14 repelling beads joined by 16 springs into two beads bridged by strands of 2, 4, 5 and 5 springs

Classical beads a to n move in a plane. Each of the springs ab, aj, bc, cd, ch, cn, de, ef, ei, ek, fg, gh, ij, kl, lm, mn has the energy r²/2, and each of the 91 pairs of beads adds 1/r², r being their distance. Springs can cross. Enclose the lowest energy E₀.

Bounds are rounded outwards (lower ones down, upper ones up), the best c down, and energies in other dimensions up. Unless stated otherwise, gaps come from the printed bounds, and shares of the gap are rounded so that they add up.

For any w > 0, 1/r² ≥ m(w) − wr²/2 with m = √(2w), and equality at w = 2/r⁴. Giving each pair a weight w leaves Σ m(w) plus a quadratic form in the positions, with the matrix Ω = L − L(w), where L is the springs' graph Laplacian and L(w) that of the weights. So Ω ⪰ 0 proves E₀ ≥ Σ m(w).

Equal weights. The degrees are 2, 2, 4, 2, 4, 2, 2, 2, 2, 2, 2, 2, 2, 2, and det(λ − L) = λ(λ² − 3λ + 1)(λ² − 5λ + 5)(λ⁴ − 11λ³ + 40λ² − 55λ + 23)(λ⁵ − 13λ⁴ + 60λ³ − 121λ² + 103λ − 28). Its lowest nonzero root, 0.382, must cover the eigenvalue 14w of L(w), so w = 0.02728 (rounded down) and E₀ ≥ 21.25.

Paths. There are 16, 24, 29, 20, 2 pairs at graph distances D = 1, 2, 3, 4, 5. Try w = c/D⁴. By Cauchy–Schwarz a pair's r² is at most D times the sum of r² along a shortest path, so it loads each spring there by c/D³, shared equally among such paths. The loads, divided by c, are
bc cn ei ek: 1 + 4/8 + 7/27 + 7/64 + 1/125 = 1.8766
cd de: 1 + 4/8 + (15/2)/27 + 4/64 = 1.8403
ch ef: 1 + 4/8 + (11/2)/27 + 6/64 = 1.7975
ab ij kl mn: 1 + 2/8 + 5/27 + 4/64 + 1/125 = 1.5057
fg gh: 1 + 2/8 + (7/2)/27 + 4/64 = 1.4421
aj lm: 1 + 2/8 + 3/27 + 4/64 + 1/125 = 1.4316
Loads up to 1 keep Ω ⪰ 0, so c ≈ 0.5329. The unrounded c gives m ≈ 1.0323, 0.2581, 0.1147, 0.0645, 0.0413 and E₀ ≥ 27.41. Testing Ω directly allows c = 0.6507, for 30.29.

Free weights. E is convex in the Gram matrix of the beads, so its minimum in 13 dimensions is easy to find, and its unrounded distances give the best w, here rounded down.
pairs | D | r | w | m | r in 2D
ab ij kl mn | 1 | 1.375 | 0.559 | 1.0574 | 1.36–1.41
aj lm | 1 | 1.352 | 0.597 | 1.0927 | 1.34–1.37
bc cn ei ek | 1 | 1.503 | 0.392 | 0.8854 | 1.47–2.27
cd de | 1 | 1.423 | 0.488 | 0.9879 | 1.32–1.35
ch ef | 1 | 1.485 | 0.411 | 0.9066 | 1.34–1.50
fg gh | 1 | 1.363 | 0.579 | 1.0761 | 1.22–1.70
ac cm ej el | 2 | 2.661 | 0.0398 | 0.2821 | 2.58–3.52
ai bj km ln | 2 | 2.439 | 0.0565 | 0.3362 | 2.35–2.47
bd di dk dn | 2 | 2.217 | 0.0828 | 0.4069 | 1.79–2.71
bh fi fk hn | 2 | 2.533 | 0.0485 | 0.3114 | 2.14–2.85
bn ik | 2 | 2.618 | 0.0425 | 0.2915 | 2.68–3.83
ce | 2 | 2.584 | 0.0448 | 0.2993 | 2.46
cg eg | 2 | 2.538 | 0.0481 | 0.3102 | 1.42–3.15
df dh | 2 | 2.112 | 0.1 | 0.4472 | 1.42–2.68
fh | 2 | 2.333 | 0.0675 | 0.3674 | 2.53
ad dj dl dm | 3 | 2.771 | 0.0339 | 0.2604 | 2.23–3.55
ae cj cl em | 3 | 3.252 | 0.0178 | 0.1887 | 3.01–4.01
ah fj fl hm | 3 | 3.527 | 0.0129 | 0.1606 | 2.47–3.98
an bm il jk | 3 | 3.717 | 0.0104 | 0.1442 | 3.97–4.99
be ci ck en | 3 | 3.164 | 0.0199 | 0.1995 | 2.74–3.57
bg gi gk gn | 3 | 3.471 | 0.0137 | 0.1655 | 1.36–4.29
bi kn | 3 | 3.000 | 0.0246 | 0.2218 | 2.82–3.02
cf eh | 3 | 2.869 | 0.0295 | 0.2429 | 1.55–3.73
dg | 3 | 2.440 | 0.0564 | 0.3359 | 2.49
af fm hj hl | 4 | 3.949 | 0.00822 | 0.1282 | 2.15–4.81
ag gj gl gm | 4 | 4.101 | 0.00707 | 0.1189 | 2.78–4.67
ak bl im jn | 4 | 4.228 | 0.00626 | 0.1119 | 4.54–5.25
am jl | 4 | 4.555 | 0.00464 | 0.0963 | 5.22–5.76
bf fn hi hk | 4 | 3.663 | 0.0111 | 0.1490 | 1.34–4.66
bk in | 4 | 3.982 | 0.00795 | 0.1261 | 4.18–4.49
al jm | 5 | 4.751 | 0.00392 | 0.0885 | 5.59–5.71
Ω has the diagonal 0.643, 0.725, 2.04, 0.301, 2.04, 0.652, 0.606, 0.652, 0.725, 0.643, 0.725, 0.643, 0.643, 0.725, and exact elimination finds only the positive pivots 0.643, 0.422, 1.24, 0.163, 0.527, 0.447, 0.169, 0.006, 0.353, 0.002, 0.110, 0.01, 0.007. So E₀ ≥ 32.40. Weights of 14 digits (0.02 s) give 32.42, and with the best of 150 descents in 2D,
32.42 ≤ E₀ ≤ 35.51.

Relative to the upper bound, the gap is 40% with equal weights, 23% with paths, 15% with the best c and 8.7% with free weights. The relaxed optimum spans 4 dimensions (numerically), with Σx² = 27.6, 16.9, 16.0, 0.779 along its principal axes. The trial has Σx² = 43.1, 25.4. Of the gap, from unrounded values, 7.4% is the quadratic form Ω, and the tangents lose 92.6%, led by the rows of bf (15.2%), bg (13.3%) and bc (10.5%). The best energies found in 1D (67.18) and in 3D (32.47) obey the same bound.